Extended Bose–Hubbard model on the triangular lattice at fixed chemical potential: moment bootstrap

Each site of the infinite triangular lattice holds any number of bosons, n = b†b. A site has 6 neighbours.
H = −Σ_⟨ij⟩ (b_i†b_j + h.c.) + ½ Σ_⟨ij⟩ n_i n_j + 2 Σ n_i(n_i − 1) − (9/2) Σ n_i.
Bound e, the lowest energy per site over all particle numbers.

Bounds and proved ranges are rounded outwards (lower ends down, upper ends up). Gaps come from the rounded bounds.

For a first lower bound, dropping (b_i − b_j)†(b_i − b_j) ≥ 0 and n_i n_j ≥ 0 from every bond leaves 2n(n − 1) − (21/2)n on each site. For n = 0, 1, 2, … this convex function starts 0, −21/2, −17, −39/2, −18, −25/2, so e ≥ −39/2.

Trial states give the upper bounds −8.707 from a mean-field product with ⟨n⟩ = 1.63 and |⟨b⟩| = 1.24; −8.783 from a product of clusters of 4 sites.

The bootstrap works with the moments of a large periodic lattice's ground state, which stays a ground state when averaged over the space group, complex conjugation and the global phase. Let 1 be a neighbour of site 0, and average over the choices. Then
e = −(9/2)⟨n⟩ + 2⟨b†²b²⟩ − 6⟨b₀†b₁⟩ + (3/2)⟨n₀n₁⟩.
Minimizing this under constraints that the ground state obeys gives a lower bound. For any operators O, the matrix ⟨O†O′⟩ is positive (positivity), and ⟨[H, O]⟩ = 0 (stationarity). As no O can lower the energy, the matrix G(O, O′) = ½⟨O†[H, O′] + O′†[H, O]⟩ is positive too (stability). For example,
G(b, b) = (9/2)⟨n⟩ − 4⟨b†²b²⟩ + 6⟨b₀†b₁⟩ − 3⟨n₀n₁⟩
G(b†, b†) = −9/2 + (13/2)⟨n⟩ + 4⟨b†²b²⟩ − 6⟨b₀†b₁⟩ + 3⟨n₀n₁⟩
G(n, n) = 6⟨b₀†b₁⟩
G(b², b²) = 5⟨b†²b²⟩ − 8⟨b†³b³⟩ + 12⟨b₀†²b₀b₁⟩ − 6⟨b₀†²b₁†b₀²b₁⟩
G(b†b², b†b²) = ½⟨b†²b²⟩ − (15/2)⟨b†³b³⟩ − 4⟨b†⁴b⁴⟩ + 12⟨b₀†²b₀b₁⟩ − 3⟨b₀†²b₁†b₀²b₁⟩ + 6⟨b₀†³b₀²b₁⟩ − 3⟨b₀†³b₁†b₀³b₁⟩
G(b†², b†²) = −10 + 40⟨n⟩ + 43⟨b†²b²⟩ + 8⟨b†³b³⟩ − 24⟨b₀†b₁⟩ + 24⟨n₀n₁⟩ − 12⟨b₀†²b₀b₁⟩ + 6⟨b₀†²b₁†b₀²b₁⟩
G(b, b†b²) = ½⟨b†²b²⟩ − 4⟨b†³b³⟩ + 6⟨b₀†²b₀b₁⟩ − 3⟨b₀†²b₁†b₀²b₁⟩

The first rung is positivity for the operators 1, b₀², b₀³, and b, b† and n on site 0 and its 6 neighbours. Later rungs add stationarity and stability, which grow with the moments in use, and these groups of operators with their adjoints (not counting any that the first rung has):
hops (12 operators): b_i†b_j, n_j on bonds at site 0
far (24 operators): b within two steps
cubics (62 operators): b_i, n_i b_i, n_i b_j, b_i†b_j² on the hops' bonds
pairs (25 operators): b_i², b_i b_j there
quartics (37 operators): b_i†²b_i², b_i†²b_i b_j, n_i n_j there
integers: ⟨O†(n₀ − m)(n₀ − m − 1)O′⟩ is positive, for m = 0…3 and O of degree 2 or less
Each dual certificate is checked in interval arithmetic. Its residual is controlled by a priori bounds ⟨b†ᵏbᵏ⟩ ≤ 3.7, 9.6, 23, 50, … for k = 1, 2, …, which follow from G(bᵏ, bᵏ) ≥ 0.

Each row keeps the earlier constraints. Where there was a choice, the first column shows the gap that each candidate would leave, and the best was taken. Gaps to −8.783 are relative to the size of the best trial state's hopping energy, which is 9.28.
gap if added | added | moments | largest matrix | e ≥ | gap | seconds (other candidates excluded)
– | first rung | 9 | 8 | −11.161 | 26% | 0.03
– | stationarity and stability | 24 | 8 | −11.161 | 26% | 0.02
hops 6.0%, far 26%, cubics 11%, pairs 26%, quartics 24%, integers 24% | hops | 82 | 20 | −9.341 | 6.0% | 0.05
far 6.0%, cubics 4.7%, pairs 5.0%, quartics 4.6%, integers 6.0% | quartics | 206 | 57 | −9.206 | 4.6% | 0.2
far 4.6%, cubics 4.2%, pairs 4.6%, integers 4.5% | cubics | 591 | 57 | −9.175 | 4.2% | 2
far 3.3%, pairs 4.2%, integers 4.2% | far | 858 | 57 | −9.093 | 3.3% | 4
pairs 3.3%, integers 3.3% | pairs | 859 | 57 | −9.093 | 3.3% | 4
– | integers | 859 | 57 | −9.091 | 3.3% | 4
The last rung has 41 stationarity equations. Its gap is 5.0% without stability, 4.5% without cubics, 4.4% without hops, 4.2% without far, 3.9% without quartics and still 3.3% without any one of pairs, integers or stationarity.

Some optimal moments of the first and last rungs follow. They are uncertified, and quantities at an optimum use their unrounded values. Extremizing a moment on the last rung, with the energy held below the best trial state's, proves a range for it. A dash marks a first-rung moment that isn't in e.
moment | first rung | last rung | proved range
⟨n⟩ | 1.79 | 1.65 | 1.55 to 1.71
⟨b†²b²⟩ | 1.40 | 1.96 | 1.69 to 2.13
⟨b₀†b₁⟩ | 1.79 | 1.58 | 1.43 to 1.63
⟨n₀n₁⟩ | 3.19 | 2.57 | 2.29 to 2.77
⟨b†³b³⟩ | – | 1.65 | 1.27 to 1.90
At the last optimum, G(b, b†b²)² ≤ G(b, b) G(b†b², b†b²) reads 1.31² ≤ 1.32 × 7.64. The density is strictly between 1 and 2, which excludes a Mott insulator of integer filling. In all, −9.091 ≤ e ≤ −8.783. Fitted to the last rung's moments, the operator A ≈ b₀ + 0.19n₀b₀ − 0.26 Σ_j b_j + 0.019n₀ Σ_j b_j + 0.015 Σ_j n_j b_j has ⟨A†A⟩ = 0.00039 before rounding, against 1.6 for its first term alone, so its square is a nearly tight constraint.

With stationarity, stability, hops, quartics and cubics added, at other chemical potentials:
coefficient of Σ n | e ≥ | trial state's e | ⟨n⟩
−5/2 | −6.17 | −5.81 | 1.22 to 1.44
−7/2 | −7.60 | −7.22 | 1.37 to 1.58
−11/2 | −10.91 | −10.49 | 1.67 to 1.88
−13/2 | −12.78 | −12.34 | 1.82 to 2.02